The four lowest ⁵S° levels of Ar¹⁴⁺, by Lehmann's method

Ar¹⁴⁺ has four electrons around a clamped point nucleus of charge Z = 18. In the continuum, H = Σᵢ(pᵢ²/2 − 18/rᵢ) + Σᵢ<ⱼ 1/rᵢⱼ hartree. The sector ⁵S° has spin 2, L = 0 and odd parity, with multiplets at E₁ ≤ E₂ ≤ …. Enclose E₁, E₂, E₃ and E₄.

Bounds and ranges are rounded outwards (lower ends down, upper ends up), with c and η rounded up. Gaps and the last table's ranges come from the printed numbers.

For a large nuclear charge Z, first-order perturbation theory gives:
order as Z → ∞ | configuration | energy | at Z = 18
1 | 1s2p³ | −(7/8)Z² + 1.1694Z | −262.45
2 | 1s2p²3p | −(29/36)Z² + 0.9126Z | −244.57
3 | 1s2p²4p | −(25/32)Z² + 0.7870Z | −238.96
4 | 1s2p²5p | −(77/100)Z² + 0.7272Z | −236.39
5 | 1s2p²6p | −(55/72)Z² + 0.6941Z | −235.01

Lehmann's method needs a proved count of the ⁵S° levels below some ρ. Bazley's inequality 1/r₁₂ ≥ P(P r₁₂ P)⁻¹P gives solvable Hamiltonians below H, where P projects on pairs from a set of hydrogenic and compact Slater-type orbitals. All omitted orbitals of each l are lowered to the first of them (marked ≥) and feel no repulsion, so the lowest state that uses one is infinitely degenerate, and caps every bound.
orbitals | states | cap (core + omitted orbitals) | E₁ ≥ | E₂ ≥ | E₃ ≥ | E₄ ≥ | E₅ ≥
no repulsion | – | – | −283.5 | −261 | −253.125 | −249.48 | −247.5
1s, 2p–6p | 35 | ⁴Pᵉ + ≥7p at −236.644 | −265.164 | −246.762 | −240.823 | −238.105 | −236.644
1s, 2p–7p + 5 compact | 560 | ⁴Pᵉ + ≥8p at −234.900 | −263.522 | −245.517 | −239.702 | −237.048 | −235.621
1s, 2p–7p + 25 compact | 22140 | ⁴Pᵉ + ≥8p at −234.789 | −263.303 | −245.273 | −239.521 | −236.879 | −235.459
1s, 2p–10p, 3d + 25 compact | 37664 | ⁴Pᵉ + ≥11p at −233.595 | −263.302 | −245.270 | −239.514 | −236.874 | −235.452

From above, 550 Gaussians exp(−Σ aᵢⱼ rᵢ·rⱼ) times u·(v × w), with u, v and w linear in the rᵢ, projected on ⁵S°, give E₁ ≤ −263.26571, E₂ ≤ −245.24428, E₃ ≤ −239.4873 and E₄ ≤ −236.8489. E₁ and E₂ are at least 17 apart; E₂ and E₃ are at least 5.7 apart; E₃ and E₄ are at least 2.6 apart; E₄ and E₅ are at least 1.3 apart. So exactly four levels lie below ρ = −235.452.

If (H − x)(H − ρ)/(H + c) is negative on a j-dimensional trial space, with H + c > 0, at least j levels lie between x and ρ. For normalized Ritz vectors ψᵢ with values Uᵢ, the inverse is needed only on Rᵢ = (H − Uᵢ)ψᵢ, and only from above (Goerisch). Split H into kinetic and potential energy, T + V. In this sector H ≥ −263.302, so a dilation gives 0.75T + V ≥ −263.302/0.75. Hence H + c ≥ 0.25(T + 40) for c = 362 ≥ 0.25 × 40 + 263.302/0.75. Heat kernels then give a matrix η ≥ ⟨Rᵢ,(T + 40)⁻¹Rⱼ⟩. As (ρ + c)/0.25 ≤ 507, level i loses about 507ηᵢᵢ/(ρ − Uᵢ) while that is well below the spacings. Otherwise a higher vector's loss can drag down the levels beneath it. The proved bounds solve the whole 4×4 problem, in ball arithmetic.
30 Gaussians (5.6 s):
  U₁ = −262.934, ‖R₁‖² = 8560, η₁₁ = 0.211, proved E₁ ≥ −320.1
  U₂ = −244.643, ‖R₂‖² = 12700, η₂₂ = 0.398, proved E₂ ≥ −279.2
  U₃ = −238.888, ‖R₃‖² = 13100, η₃₃ = 0.406, proved E₃ ≥ −266.8
  U₄ = −236.259, ‖R₄‖² = 13200, η₄₄ = 0.401, proved E₄ ≥ −263.0
90 Gaussians (30 s):
  U₁ = −263.251, ‖R₁‖² = 3140, η₁₁ = 0.0118, proved E₁ ≥ −263.466
  U₂ = −245.221, ‖R₂‖² = 3200, η₂₂ = 0.0182, proved E₂ ≥ −246.159
  U₃ = −239.463, ‖R₃‖² = 3170, η₃₃ = 0.0175, proved E₃ ≥ −244.36
  U₄ = −236.820, ‖R₄‖² = 3320, η₄₄ = 0.0217, proved E₄ ≥ −241.62
250 Gaussians (190 s):
  U₁ = −263.2650, ‖R₁‖² = 985, loss ≈ 507 × 7.36×10⁻⁴/27.8 = 0.013, proved E₁ ≥ −263.2785
  U₂ = −245.2431, ‖R₂‖² = 981, loss ≈ 507 × 0.00123/9.79 = 0.064, proved E₂ ≥ −245.3063
  U₃ = −239.486, ‖R₃‖² = 1060, loss ≈ 507 × 0.00127/4.03 = 0.16, proved E₃ ≥ −239.647
  U₄ = −236.847, ‖R₄‖² = 1070, loss ≈ 507 × 0.00146/1.40 = 0.53, proved E₄ ≥ −237.371
550 Gaussians (1100 s):
  U₁ = −263.26571, ‖R₁‖² = 353, loss ≈ 507 × 7.21×10⁻⁵/27.8 = 0.0013, proved E₁ ≥ −263.26703
  U₂ = −245.24428, ‖R₂‖² = 387, loss ≈ 507 × 1.12×10⁻⁴/9.79 = 0.0058, proved E₂ ≥ −245.25008
  U₃ = −239.4873, ‖R₃‖² = 382, loss ≈ 507 × 1.40×10⁻⁴/4.04 = 0.018, proved E₃ ≥ −239.5049
  U₄ = −236.8489, ‖R₄‖² = 381, loss ≈ 507 × 1.63×10⁻⁴/1.40 = 0.059, proved E₄ ≥ −236.9080

Lower bounds with 550 Gaussians, and gaps relative to binding energies of about 31.0, 13.0, 7.25 and 4.61:
method | E₁ | E₂ | E₃ | E₄
comparison Hamiltonian | −263.302 (0.12%) | −245.270 (0.20%) | −239.514 (0.37%) | −236.874 (0.54%)
Lehmann without the weight 1/(H + c) | −510 (796%) | −334.3 (685%) | −284.8 (625%) | −276.0 (849%)
one vector, ρ = the next comparison level | −263.26756 (0.0060%) | −245.25384 (0.074%) | −239.5141 (0.37%) | −236.9080 (1.3%)
one vector, ρ = the bound just proved for the level above | −263.26756 (0.0060%) | −245.25385 (0.074%) | −239.5145 (0.38%) | −236.9080 (1.3%)
all four vectors together | −263.26703 (0.0043%) | −245.25008 (0.045%) | −239.5049 (0.24%) | −236.9080 (1.3%)
For E₁, moving ρ from −245.270 to −235.452 by including the higher vectors narrows the gap by a factor of 1.4.

Only a core of unnatural parity couples with a free electron to S°. The ⁵S° continuum starts at the lowest ⁴Pᵉ level of Ar¹⁵⁺, which a separate calculation puts in [−232.2365, −232.2362]. The best enclosures follow, with each binding energy also written as 112.5/ν². The last two columns are the trial states', and uncertified.
i | Eᵢ | Eᵢ − E₁ | binding | ν | ⟨Σrᵢ⟩ | repulsion
1 | [−263.26703, −263.26571] | 0 | [31.0292, 31.0309] | [1.904053, 1.904106] | 0.995 | 19.41
2 | [−245.25008, −245.24428] | [18.0156, 18.0228] | [13.0077, 13.0139] | [2.94017, 2.94088] | 1.48 | 15.08
3 | [−239.5049, −239.4873] | [23.760, 23.780] | [7.250, 7.269] | [3.9340, 3.9392] | 2.16 | 13.10
4 | [−236.874, −236.8489] | [26.391, 26.419] | [4.612, 4.638] | [4.925, 4.939] | 3.05 | 12.17